The best order of 8 unequal inverse-square repellers on a ring

8 classical particles move on a circle of radius 1: 2 of kind A (charge q = 3), 3 of kind B (charge q = 4), 2 of kind C (charge q = 6) and 1 of kind D (charge q = 9). A pair at chord distance r adds qq′/r². Find the order in the ground state, and enclose its energy E₀.

Bounds, including the cost of other orders, are rounded outwards (lower ones down, upper ones up), and the closest rival's energy down and its slack up. Percentages come from the printed bounds.

Clusters first. Each pair is best off diametrically opposite, which gives AA 1 × 2.25, AB 6 × 3, AC 4 × 4.5, AD 2 × 6.75, BB 3 × 4, BC 6 × 6, BD 3 × 9, CC 1 × 9, CD 2 × 13.5. So E₀ ≥ 162.75. The sum of a triple's three such pair energies has the minimum (certified as below) AAB 10.9676 (×3), AAC 14.7635 (×2), AAD 20.2500 (×1), ABB 13.2915 (×6), ABC 17.7700 (×12), ABD 24.2346 (×6), ACC 23.5623 (×2), ACD 31.9186 (×4), BBB 16.0000 (×1), BBC 21.2111 (×6), BBD 28.7178 (×3), BCC 27.8248 (×3), BCD 37.3373 (×6), CCD 47.7250 (×1). Each pair lies in 6 triples, and dividing the total by 6 gives E₀ ≥ 213.41. The 70 clusters of 4, divided by 15, give 263.64. The 56 clusters of 5, divided by 20, give 313.97.

In a fixed cyclic order a pair's angle θ stays between 0 and 2π, and with r = 2 sin(θ/2) its energy has a second derivative of at least (1/8)qq′. Under shifts δ with Σqδ = 0, the pairs' Taylor terms ½ × (1/8)qq′(δ − δ′)² add up to (39/16)Σqδ², as Σq = 39. So trial angles with net torques G (per radian) bound their whole order by E ≥ E_trial − Σ (4/39)G²/q. Take ABCBBCAD at 0, 38.45, 84.68, 130.91, 172.19, 218.47, 261.96, 311.15 degrees. For each later particle, a row gives the distance, the pair energy and the torque on that particle, each calculated from the angles.
A₁ | 0.659, 27.669037, 79.3432 | 1.347, 9.91974, 10.8864 | 1.819, 3.625656, 1.6557 | 1.995, 3.013979, 0.2057 | 1.888, 5.047859, −1.7613 | 1.51, 3.947838, −3.4294 | 0.827, 39.477448, −86.9267
B₂ | 0.785, 38.931356, 91.2071 | 1.444, 7.670756, 7.3483 | 1.839, 4.729846, 2.0204 | 2, 6, −0.001 | 1.858, 3.477748, −1.3878 | 1.381, 18.889833, −19.8016
C₃ | 0.785, 38.931356, 91.2071 | 1.383, 12.545019, 13.1024 | 1.84, 10.63819, 4.5387 | 1.999, 4.502536, 0.1069 | 1.838, 15.988306, −6.8642
B₄ | 0.705, 32.192443, 85.4654 | 1.384, 12.533595, 13.079 | 1.82, 3.62162, 1.6486 | 2, 9.000039, −0.0188
B₅ | 0.786, 38.851892, 90.9111 | 1.411, 6.024183, 6.0484 | 1.873, 10.260787, 3.8404
C₆ | 0.741, 32.786228, 82.2002 | 1.447, 25.793933, 24.6148
A₇ | 0.832, 38.966967, 85.1309
particle | G | slack
A₁ | 0.0264 | 2.4×10⁻⁵
B₂ | −0.0422 | 4.6×10⁻⁵
C₃ | 0.0026 | 1.2×10⁻⁷
B₄ | 0.0369 | 3.5×10⁻⁵
B₅ | −0.006 | 9.2×10⁻⁷
C₆ | −0.0485 | 4.0×10⁻⁵
A₇ | 0.056 | 0.00011
D₈ | −0.0252 | 7.2×10⁻⁶
The rows' pair energies sum to 92.701557 + 79.699539 + 82.605407 + 57.347697 + 55.136862 + 58.580161 + 38.966967. The minimum for ABCBBCAD is therefore in [465.03792, 465.03819].

trial for ABCBBCAD | lower | upper | gap/E₀
equal spacing | 223 | 471 | 53%
equilibrium rounded to 5° | 371 | 468 | 21%
equilibrium rounded to 1° | 461.5 | 465.2 | 0.80%
equilibrium rounded to 0.1° | 464.990 | 465.040 | 0.011%
Measured from the final upper bound, the cluster bounds leave 65%, 54%, 43% and 32%.

The closest rival, ACBBBCAD, taken at 0, 43.49, 89.71, 130.78, 171.86, 218.07, 261.57, 310.78, has the torques −0.04, 0.047, −0.041, 0.064, −0.084, 0.071, −0.07, 0.053, so it can't go below its energy less its slack, 465.0493 − 0.0008 = 465.0485. Certifying all 108 orders (up to rotation and reflection) at their equilibria, in interval arithmetic, took 0.2 s. The table has the lowest 14 and the highest two.
rank | order | spacings, each to the nearest degree | E, at least
1 | ABCBBCAD | 38, 46, 46, 41, 46, 43, 49, 49 | 465.03818
2 | ACBBBCAD | 43, 46, 41, 41, 46, 43, 49, 49 | 465.0493
3 | ABCBCBAD | 38, 46, 46, 46, 46, 38, 49, 49 | 465.1106
4 | ABBCBCAD | 38, 41, 46, 46, 47, 44, 49, 49 | 465.1110
5 | ACACBBBD | 43, 43, 43, 46, 41, 41, 53, 49 | 465.213
6 | ABCACBBD | 38, 46, 43, 43, 46, 42, 53, 49 | 465.247
7 | ABDACBBC | 38, 52, 49, 43, 46, 41, 46, 43 | 465.369
8 | ABCBCABD | 38, 46, 46, 46, 43, 38, 52, 49 | 465.427
9 | ABCBBDAC | 38, 46, 46, 42, 53, 49, 43, 43 | 465.437
10 | ABCADBBC | 38, 46, 43, 49, 53, 42, 46, 43 | 465.446
11 | ABBCACBD | 38, 41, 46, 43, 43, 47, 53, 49 | 465.454
12 | ABBDACBC | 38, 41, 53, 49, 44, 46, 46, 43 | 465.505
13 | AACBCBBD | 35, 43, 46, 46, 46, 42, 53, 49 | 465.570
14 | ABDBBCAC | 38, 52, 53, 42, 46, 43, 43, 43 | 465.587
107 | ABABCDCB | 37, 37, 38, 46, 59, 59, 46, 38 | 469.30
108 | AABBCDCB | 34, 37, 41, 46, 59, 59, 46, 37 | 469.54
The first equilibrium's energy is at most 465.03819. So 465.03818 ≤ E₀ ≤ 465.03819, and the ground state is ABCBBCAD. Any inequivalent order costs at least 0.011 more, about 0.0024% of E₀.